Temple's bound or Lehmann's? 5 electrons in 4 orbitals of CAs at 3.00 Å

CAs, with its nuclei 3.00 Å apart along z. We keep 5 electrons in 4 atom-centred combinations of ROHF/def2-TZVP orbitals of the doublet, and freeze the other 34. They are 1 = s(As), 2 = py(C), 3 = py(As), 4 = pz(C).
H = Σ h_pq E_pq + ½ Σ (pq|rs) (E_pq E_rs − δ_qr E_ps), where E_pq = a†_p↑ a_q↑ + a†_p↓ a_q↓. It is defined by these rounded integrals, in millihartree, with h_pq = h_qp and (pq|rs) = (qp|rs) = (rs|pq). Any others are small, and are set to zero.
h11 = −1950, h22 = −1323, h33 = −1450, h44 = −1376, h14 = −39
(11|11) = 450, (11|22) = 171, (11|33) = 385, (11|44) = 184, (22|22) = 586, (22|33) = 171, (22|44) = 532, (33|33) = 369, (33|44) = 180, (44|44) = 600
(13|13) = 81, (14|14) = 2, (23|23) = 1, (24|24) = 30, (34|34) = 1
(11|14) = 2, (11|23) = −4, (22|14) = −3, (22|23) = −14, (33|14) = 2, (33|23) = −3, (44|14) = −3, (44|23) = −12
(12|13) = −2, (12|24) = −1, (13|24) = 3, (13|34) = 1, (14|23) = 1

The aim is a narrow proved window on the lowest doublet level of one symmetry. The exact low levels and their states were computed first, by diagonalization. No proof relies on them, but they were used to pose the problem, and help to choose the symmetry, where to start, which bounds to try or keep and when to stop. A ket such as |2udu⟩ is the normalized, spin-adapted configuration with those occupations n1, n2, …, where u and d are single electrons that raise and lower the running spin by ½ (Condon–Shortley phases, creators in orbital order). Numbers are shown rounded, so 0.00 need not be exactly zero, and bounds are rounded outwards. Any number whose inputs aren't all shown comes from unrounded values, and a list of the lowest or largest may stop within a tie.

Setting up
Every term of H conserves the parity of n2 + n3. E₁ ≤ E₂ ≤ … are the levels of H on the 10 doublet configurations of 5 electrons with n2 + n3 even.
Measure energies from ⟨2udu|H|2udu⟩ = −5333.5. The mean field of |2udu⟩, F_pq = h_pq + Σ_r n_r [(pq|rr) − ½(pr|rq)], has F11 = −801.5, F22 = −0.5, F33 = −226.5, F44 = −13.5, F14 = −39.5 and F23 = −26.5.
The lowest diagonal energies:
  |2udu⟩ at 0
  ⟨2uud|H|2uud⟩ = −2(23|23) + (24|24) + (34|34) = −2 + 30 + 1 = 29
  ⟨202u|H|202u⟩ = F33 − F22 + ½(22|22) + ½(33|33) − (22|33) − (23|23) = −226.5 + 0.5 + ½·586 + ½·369 − 171 − 1 = 79.5 (py(C) → py(As))
  |u022⟩ at 473.5, |u220⟩ at 505.5, |220u⟩ at 531.5

A trial state for E₁
Let ψ be the normalized lowest state in a trial space of selected configurations, with the mean μ (an upper bound), the residual r = (H − μ)ψ and the variance σ² = |r|². Select |2udu⟩. Then μ = 0.0 and σ² = 5260. Adding a configuration f, with residual r and Δ = H_ff − μ, should lower μ by the second-order gain √(Δ²/4 + r²) − Δ/2 ≈ r²/Δ. Each addition cancels its share of σ², but brings new residuals.
Candidates to add:
  |220u⟩ (py(As) → py(C)): r = −45.3, Δ = 531.5, gain 3.8, share 39%
  |2uud⟩: r = 25.1, Δ = 29, gain 14.5, share 12%
  |202u⟩: r = −29.7, Δ = 79.5, gain 9.9, share 17%
  |uud2⟩ (s(As) → pz(C)): r = 36, Δ = 985.5, gain 1.3, share 25%
Add |2uud⟩ and |202u⟩, the best two of these for μ. Then μ = −21.29 and σ² = 3250. Choosing by share gives μ = −5.2, σ² = 2100. If the first level is E and the second is at least β > μ, then ⟨(H − E)(H − β)⟩ ≥ 0 gives Temple's bound E ≥ μ − σ²/(β − μ), whose last term is the loss.

How many states to follow
The eigenvalues θ₁ ≤ θ₂ ≤ … of H in a trial space of selected configurations (Ritz values) bound the levels from above. Their unit vectors φ_k, with the largest coefficient positive, have residuals r_k = (H − θ_k)φ_k outside that space. Select |2udu⟩, |2uud⟩, |202u⟩, |u022⟩, |220u⟩, |uud2⟩ and |udu2⟩. Their matrix's lower triangle:
  |2udu⟩: 0
  |2uud⟩: 25.1, 29
  |202u⟩: −29.7, 0, 79.5
  |u022⟩: 0.71, 3.7, 37, 473.5
  |220u⟩: −45.3, 0, 1, 0, 531.5
  |uud2⟩: 36, −22, −1.2, −35.5, 2.4, 985.5
  |udu2⟩: −19, −34.6, 0.71, 23, 2.8, 69, 903.5
The lowest Ritz values are −25.9, 36.7, 86.8, 472.7 and 535.3, and |r₁|² = 81.9. As no β can pass θ₂, Temple's bound for φ₁ must lose at least 81.9/63 = 1.3. Lehmann's bound is Temple's for m states at once. If level m + 1 is at least β > θ_m, then levels 1 to m are at least the eigenvalues, in order, of the matrix L_kl = θ_k δ_kl − r_k·r_l/√((β − θ_k)(β − θ_l)).
Up to E₅, the exact levels have gaps of over 25 above E₁, E₂, E₃ and E₄. A proof was sought for each. To show Lehmann's bound, the gap above E₃ was picked, by comparing the results for two or more states. So follow three states.

A lower bound on E₄
The bootstrap with a penalty was tried first, without success. Gershgorin's theorem, with positive weights w, comes from a square (w_g c_f ± w_f c_g)² in the amplitudes of each two coupled configurations. Outside a chosen model space, it puts H above the diagonal matrix G_f = H_ff − R_f/w_f, with R_f = Σ |H_fg| w_g over the others outside. If the model space has m configurations, then by min-max level m + 1 is at least the lowest row G_f.
Take |2udu⟩, |2uud⟩ and |202u⟩ as the model space. Equal weights give:
  |u022⟩: 473.5 − (35.52 to |uud2⟩ + 30 to |u220⟩ + 23.33 to |udu2⟩ + 2 to 2 others) = 382.65
  |u220⟩: 505.5 − (41 to |022u⟩ + 30 to |u022⟩ + 1 to |220u⟩ + 1 to |u202⟩) = 432.5
  |220u⟩: 531.5 − (81 to |022u⟩ + 45 to |u202⟩ + 2.8 to |udu2⟩ + 3.4 to 2 others) = 399
The other four rows are at least 779. So E₄ ≥ 382. Unequal weights were also tried, and reach 440 (computed), but the simpler bound is kept.

Trial states for E₁
Select |2udu⟩, |2uud⟩, |202u⟩, |u022⟩, |220u⟩, |uud2⟩ and |udu2⟩, and follow three states. Then θ = (−25.9, 36.7, 86.8) and |r|² = (81.9, 26.6, 27.8). Here φ₁ = 0.87|2udu⟩ − 0.41|2uud⟩ + 0.25|202u⟩ + 0.07|220u⟩ + …; φ₂ = 0.90|2uud⟩ + 0.34|2udu⟩ + 0.26|202u⟩ + 0.04|udu2⟩ + …; φ₃ = 0.93|202u⟩ − 0.33|2udu⟩ − 0.15|2uud⟩ − 0.08|u022⟩ + …. With β = 382, L11 = −25.9077 − 81.93/407.9 = −26.1086, L22 = 36.6872 − 26.6/345 = 36.610, L33 = 86.7741 − 27.8/295 = 86.680, L12 = −35.8/√(407.9·345) = −0.095, L13 = 40.0/√(407.9·295) = 0.12 and L23 = 27.0/√(345·295) = 0.085. Its eigenvalues give E₁ ≥ −26.109, E₂ ≥ 36.610 and E₃ ≥ 86.680.

Result
Here φ₁ = 0.87|2udu⟩ − 0.41|2uud⟩ + 0.25|202u⟩ + 0.07|220u⟩ + …; φ₂ = 0.90|2uud⟩ + 0.34|2udu⟩ + 0.26|202u⟩ + 0.04|udu2⟩ + …; φ₃ = 0.93|202u⟩ − 0.33|2udu⟩ − 0.15|2uud⟩ − 0.08|u022⟩ + ….
So E₁ lies in [−26.109, −25.907], a window of 0.202. Also E₂ lies in [36.61, 36.688] and E₃ lies in [86.68, 86.775]. Diagonalization gives E₁ = −25.961, E₂ = 36.652, E₃ = 86.739 and E₄ = 455 (computed). Even with the exact E₂ as β, Temple's bound for φ₁ would lose 81.9/63 = 1.3.

A second case: 5 electrons in 4 orbitals of CAs at 2.55 Å

CAs, with its nuclei 2.55 Å apart along z. We keep 5 electrons in 4 atom-centred combinations of ROHF/def2-TZVP orbitals of the doublet, and freeze the other 34. They are 1 = s(As), 2 = py(C), 3 = py(As), 4 = pz(C).
Now H has these integrals:
h11 = −1991, h22 = −1399, h33 = −1503, h44 = −1501, h14 = −81, h23 = −14
(11|11) = 455, (11|22) = 193, (11|33) = 388, (11|44) = 220, (22|22) = 586, (22|33) = 198, (22|44) = 508, (33|33) = 374, (33|44) = 216, (44|44) = 550
(13|13) = 82, (14|14) = 8, (23|23) = 2, (24|24) = 28, (34|34) = 3
(11|14) = 1, (11|23) = −5, (22|14) = 4, (22|23) = −14, (33|14) = 5, (33|23) = −3, (44|14) = 7, (44|23) = −10
(12|13) = −3, (12|24) = −1, (12|34) = 1, (13|24) = 4, (13|34) = 3, (14|23) = 2

The aim is a narrow proved window on the lowest doublet level of one symmetry. Again the exact levels and states were used to pose the problem, and help to choose the symmetry, where to start, which bounds to try or keep and when to stop.

Setting up
Every term of H conserves the parity of n2 + n3. E₁ ≤ E₂ ≤ … are the levels of H on the 10 doublet configurations of 5 electrons with n2 + n3 even.
Measure energies from ⟨2udu|H|2udu⟩ = −5509.5. The mean field of |2udu⟩ has F11 = −780, F22 = −29, F33 = −210.5, F44 = −85.5, F14 = −68.5 and F23 = −39.5.
The lowest diagonal energies:
  |2udu⟩ at 0
  ⟨2uud|H|2uud⟩ = −2(23|23) + (24|24) + (34|34) = −2·2 + 28 + 3 = 27
  ⟨202u|H|202u⟩ = F33 − F22 + ½(22|22) + ½(33|33) − (22|33) − (23|23) = −210.5 + 29 + ½·586 + ½·374 − 198 − 2 = 98.5 (py(C) → py(As))
  |u022⟩ at 418.5

A trial state for E₁
Select |2udu⟩. Then μ = 0.0 and σ² = 11100.
Candidates to add:
  |220u⟩ (py(As) → py(C)): r = −63.6, Δ = 461.5, gain 8.6, share 36%
  |2uud⟩: r = 22, Δ = 27, gain 12, share 4%
  |202u⟩: r = −48, Δ = 98.5, gain 20, share 21%
  |uud2⟩ (s(As) → pz(C)): r = 58, Δ = 834.5, gain 4.0, share 30%
Add |220u⟩, |2uud⟩ and |202u⟩, the best three of these for μ. Then μ = −33.3 and σ² = 4550. Choosing by share gives μ = −29.9, σ² = 2420.

How many states to follow
Select |2udu⟩, |2uud⟩, |202u⟩, |u022⟩, |220u⟩, |udu2⟩ and |uud2⟩. Their matrix's lower triangle:
  |2udu⟩: 0
  |2uud⟩: 21.65, 27
  |202u⟩: −48.1, 0, 98.5
  |u022⟩: 0, 4.9, 66, 418.5
  |220u⟩: −63.6, 0, 2, 0, 461.5
  |udu2⟩: −29.5, −56.3, 0, 31.8, 4.2, 750.5
  |uud2⟩: 58, −36.5, −2.4, −47.8, 2.4, 69, 834.5
The lowest Ritz values are −39.2, 26.7, 105.0, 421.5 and 469.9, and |r₁|² = 276. As no β can pass θ₂, Temple's bound for φ₁ must lose at least 276/66 = 4.1.
Up to E₅, the exact levels have gaps of over 25 above E₁, E₂, E₃ and E₄. A proof was sought for each. To show Lehmann's bound, the gap above E₃ was picked, by comparing the results for two or more states. For comparison, first follow two states.

A lower bound on E₃
Take |2udu⟩ and |2uud⟩ as the model space. Equal weights give:
  |202u⟩: 98.5 − (66 to |u022⟩ + 2.4 to |uud2⟩ + 2 to |220u⟩ + 1 to |u220⟩) = 27
  |u022⟩: 418.5 − (66 to |202u⟩ + 47.8 to |uud2⟩ + 32 to |udu2⟩ + 31 to 3 others) = 242
The other six rows are at least 303. So E₃ ≥ 27. No weights can lift every row above a configuration's second-order energy, the lowest root of t = H_ff − Σ H_fg²/(H_gg − t), since each neighbour g needs w_g ≥ |H_fg| w_f/(H_gg − t). The lowest root, for |u022⟩, is t = 418.5 − 66²/(98.5 − t) − 48²/(834.5 − t) − 28²/(542.5 − t) − … = 85. The true limit for weights is 85 (computed), the lowest level outside the model space if every coupling is made negative. To reach a target t, start at w = 1 and keep raising each weight to the first whole number above R_f/(H_ff − t).
Take the target t = 80, which bisection finds to be the highest multiple of 5 that weights of up to 40 reach. One row falls short, needing 71.4/18.5 = 3.9 for |202u⟩. The weights settle at 8 for |202u⟩; 2 for |u022⟩; 1 elsewhere. For example:
  |202u⟩: 98.5 − (66·2 to |u022⟩ + 2.4 to |uud2⟩ + 3 to 2 others)/8 = 81
  |u022⟩: 418.5 − (66·8 to |202u⟩ + 48 to |uud2⟩ + 63 to 4 others)/2 = 99
So E₃ ≥ 80.

Trial states for E₁
Select |2udu⟩, |2uud⟩, |202u⟩, |u022⟩, |220u⟩, |udu2⟩ and |uud2⟩, and follow two states. Then θ = (−39.2, 26.7) and |r|² = (276, 29.1). Here φ₁ = 0.88|2udu⟩ + 0.33|202u⟩ − 0.31|2uud⟩ + 0.11|220u⟩ + …; φ₂ = 0.94|2uud⟩ + 0.24|2udu⟩ + 0.21|202u⟩ + 0.08|udu2⟩ + …. With β = 80, L11 = −39.228 − 275.5/119.2 = −41.54, L22 = 26.73 − 29.1/53.3 = 26.18 and L12 = −74.4/√(119.2·53.3) = −0.93. Its eigenvalues give E₁ ≥ −41.56 and E₂ ≥ 26.19.
Now follow three states.

A lower bound on E₄
Take |2udu⟩, |2uud⟩ and |202u⟩ as the model space. Equal weights give:
  |u022⟩: 418.5 − (47.8 to |uud2⟩ + 32 to |udu2⟩ + 28 to |u220⟩ + 3 to 2 others) = 308
  |220u⟩: 461.5 − (82 to |022u⟩ + 64 to |u202⟩ + 4.24 to |udu2⟩ + 5.45 to 2 others) = 305.8
The other five rows are at least 443. So E₄ ≥ 305. The lowest root, for |u022⟩, is t = 418.5 − 28²/(542.5 − t) − 48²/(834.5 − t) − 32²/(750.5 − t) − … = 405. The true limit for weights is 402 (computed).
Take the target t = 400, which bisection finds to be the highest multiple of 20 that weights of up to 99 reach. Two rows fall short, needing 111/18.5 = 6.0 for |u022⟩ and 156/61.5 = 2.5 for |220u⟩. The weights settle at 21 for |u022⟩; 5 for |u220⟩; 3 for |220u⟩, |udu2⟩ and |uud2⟩; 1 elsewhere. For example:
  |u022⟩: 418.5 − (48·3 to |uud2⟩ + 28·5 to |u220⟩ + 98 to 3 others)/21 = 400
  |u220⟩: 542.5 − (28·21 to |u022⟩ + 65 to |022u⟩ + 12 to 2 others)/5 = 409.5
So E₄ ≥ 400.

Trial states for E₁
Select |2udu⟩, |2uud⟩, |202u⟩, |u022⟩, |220u⟩, |udu2⟩ and |uud2⟩, and follow three states. Then θ = (−39.2, 26.7, 105.0) and |r|² = (276, 29.1, 125). Here φ₁ = 0.88|2udu⟩ + 0.33|202u⟩ − 0.31|2uud⟩ + 0.11|220u⟩ + …; φ₂ = 0.94|2uud⟩ + 0.24|2udu⟩ + 0.21|202u⟩ + 0.08|udu2⟩ + …; φ₃ = 0.90|202u⟩ − 0.38|2udu⟩ − 0.18|u022⟩ − 0.11|2uud⟩ + …. With β = 400, L11 = −39.228 − 275.5/439.2 = −39.855, L22 = 26.73 − 29.1/373 = 26.65, L33 = 104.965 − 125/295 = 104.54, L12 = −74.4/√(439.2·373) = −0.18, L13 = 161/√(439.2·295) = 0.45 and L23 = 59.7/√(373·295) = 0.18. Its eigenvalues give E₁ ≥ −39.86, E₂ ≥ 26.65 and E₃ ≥ 104.54. From here, aim for a window of at most 0.5 on E₁.
Large residuals:
  |u220⟩: H_ff = 542.5, r₁ = 0.48, r₂ = 3.0, r₃ = −0.18·28 − 0.38·3.5 + 0.90 − 0.11·3.7 + … = −5.7
  |u202⟩: H_ff = 1648.5, r₁ = 0.11·64 + 0.075·65 − 0.88·2.1 + 0.019·33 + … = 11, r₂ = 2.2, r₃ = −5.8
  |022u⟩: H_ff = 1369.5, r₁ = 0.11·82 + 0.88·4.2 − 0.075·4.9 − 0.053 + … = 12, r₂ = 3.9, r₃ = −7.6
Add |022u⟩, the best one of these for the window on E₁. Then θ = (−39.338, 26.716, 104.919) and |r|² = (125, 14.9, 72.4). With β = 400, L11 = −39.338 − 124.7/439 = −39.622, L22 = 26.71631 − 14.88/373.3 = 26.67645, L33 = 104.9188 − 72.4/295 = 104.673, L12 = −28.0/√(439·373.3) = −0.069, L13 = 72.1/√(439·295) = 0.20 and L23 = 32.4/√(373.3·295) = 0.098. Its eigenvalues give E₁ ≥ −39.623, E₂ ≥ 26.676 and E₃ ≥ 104.673. Instead, |u220⟩ gives θ = (−39.228, 26.711, 104.890), |r|² = (277, 23.3, 105), E₁ ≥ −39.860; |u202⟩ gives θ = (−39.300, 26.725, 104.943), |r|² = (157, 24.4, 91.7), E₁ ≥ −39.658.

Result
The states that were shown but not kept give E₂ ≤ 26.711 and E₃ ≤ 104.89. Here φ₁ = 0.88|2udu⟩ + 0.33|202u⟩ − 0.31|2uud⟩ + 0.11|220u⟩ + …; φ₂ = 0.94|2uud⟩ + 0.24|2udu⟩ + 0.21|202u⟩ + 0.08|udu2⟩ + …; φ₃ = 0.90|202u⟩ − 0.37|2udu⟩ − 0.18|u022⟩ − 0.11|2uud⟩ + ….
So E₁ lies in [−39.623, −39.338], a window of 0.285. Also E₂ lies in [26.676, 26.711] and E₃ lies in [104.673, 104.89]. Diagonalization gives E₁ = −39.414, E₂ = 26.6938, E₃ = 104.809 and E₄ = 415 (computed). Even with the exact E₂ as β, Temple's bound for φ₁ would lose 125/66 = 1.9.